Spectral gap of a quantum graph with eleven vertices and 13 wires

The wires are AB, AD, AH, BC, BG, CI, DF, DJ, EG, FG, FK of length 1; BE, CE of length 3. The Hamiltonian is −d²/dx², with ψ continuous and outgoing slopes that add up to zero at each vertex, so λ₁ = 0. Bound the gap λ₂. Does deleting a wire raise it or lower it?

Bounds are rounded outwards (lower ones down, upper ones up). Percentages and ratios come from the printed bounds.

Cutting AH, CI, DJ or FK disconnects the graph, so rearrangement compares it only with an interval of the same length 17 (Nicaise): λ₂ ≥ π²/289 ≥ 0.0341.

From above, take ψ linear on each wire, with A = 6, B = −2, C = −8, D = 9, E = −5, F = 7, G = 0, H = 7, I = −9, J = 11, K = 8.

wire | ℓ | ∫ψ′² | ∫ψ | ∫ψ²
AB | 1 | 64 | 2 | 28/3
AD | 1 | 9 | 15/2 | 57
AH | 1 | 1 | 13/2 | 127/3
BC | 1 | 36 | −5 | 28
BE | 3 | 3 | −21/2 | 39
BG | 1 | 4 | −1 | 4/3
CE | 3 | 3 | −39/2 | 129
CI | 1 | 1 | −17/2 | 217/3
DF | 1 | 4 | 8 | 193/3
DJ | 1 | 4 | 10 | 301/3
EG | 1 | 25 | −5/2 | 25/3
FG | 1 | 49 | 7/2 | 49/3
FK | 1 | 1 | 15/2 | 169/3
all | 17 | 204 | −2 | 624

With its mean removed, λ₂ ≤ 204/(624 − (−2)²/17) = 867/2651 ≤ 0.3271.

On all such functions, ∫ψ′² − 0.3∫ψ² has the diagonal (2.7, 2.733, 1.833, 2.7, 0.9667, 2.7, 2.7, 0.9, 0.9, 0.9, 0.9) and the off-diagonals −1.05 for ℓ = 1 and −0.4833 for ℓ = 3. Of its pivots 2.70, 2.33, 1.36, 2.19, 0.489, 2.18, −3.72, 0.520, 0.641, 0.247, 0.170, one is negative, so these functions' gap exceeds 0.3. The rest of a general ψ vanishes at the vertices, adds its energy without a cross term, and costs at least π²/9. By Cauchy–Schwarz, 1/λ₂ ≤ 1/0.3 + 9/π², so λ₂ ≥ 0.2355. Dividing the wires into equal elements, the same two arguments give:

length | nodes | lower | upper | width/upper | time
1 | 15 | 0.2962 | 0.3055 | 3.0% | 1 ms
1/2 | 32 | 0.2975 | 0.2999 | 0.80% | 2 ms
1/4 | 66 | 0.29787 | 0.29844 | 0.19% | 3 ms
1/8 | 134 | 0.29795 | 0.29810 | 0.050% | 9 ms

On a wire of length ℓ, a solution of energy k² is fixed by its end values, which allows an exact count. The number of levels below k² is Σ⌊kℓ/π⌋ plus the number of negative Gaussian pivots of the vertex matrix with diagonal Σ cot kℓ and off-diagonals −1/sin kℓ.

Here every kℓ is below π, so only the pivots count.

k | pivots, A to K | count
0.54587 | 4.94, 4.12, 2.33, 4.00, 0.297, 3.88, −31.3, 0.835, 1.08, 0.365, 2.0×10⁻⁵ | 1
0.54588 | 4.94, 4.12, 2.33, 4.00, 0.297, 3.88, −31.3, 0.835, 1.08, 0.365, −0.00018 | 2

The count alone gives 0.297974 ≤ λ₂ ≤ 0.297985, and its lower bound is 8.7 times the first one.

Deleting a wire removes both a connection and some length. The same count is repeated for each wire that lies on a loop.

deleted | trial ψ at its vertices | new λ₂ ≥ | new λ₂ ≤ | change of midpoint
AB | 6, −2 | 0.12867 | 0.12868 | −57%
FG | 7, 0 | 0.14074 | 0.14075 | −53%
BC | −2, −8 | 0.13440 | 0.13441 | −55%
EG | −5, 0 | 0.19497 | 0.19498 | −35%
AD | 6, 9 | 0.19828 | 0.19829 | −33%
BE | −2, −5 | 0.30812 | 0.30813 | +3.4%
CE | −8, −5 | 0.38021 | 0.38022 | +28%
BG | −2, 0 | 0.28168 | 0.28169 | −5.5%
DF | 9, 7 | 0.22262 | 0.22263 | −25%

Among these, the largest rise is 28%, for CE, and the largest fall is 57%, for AB.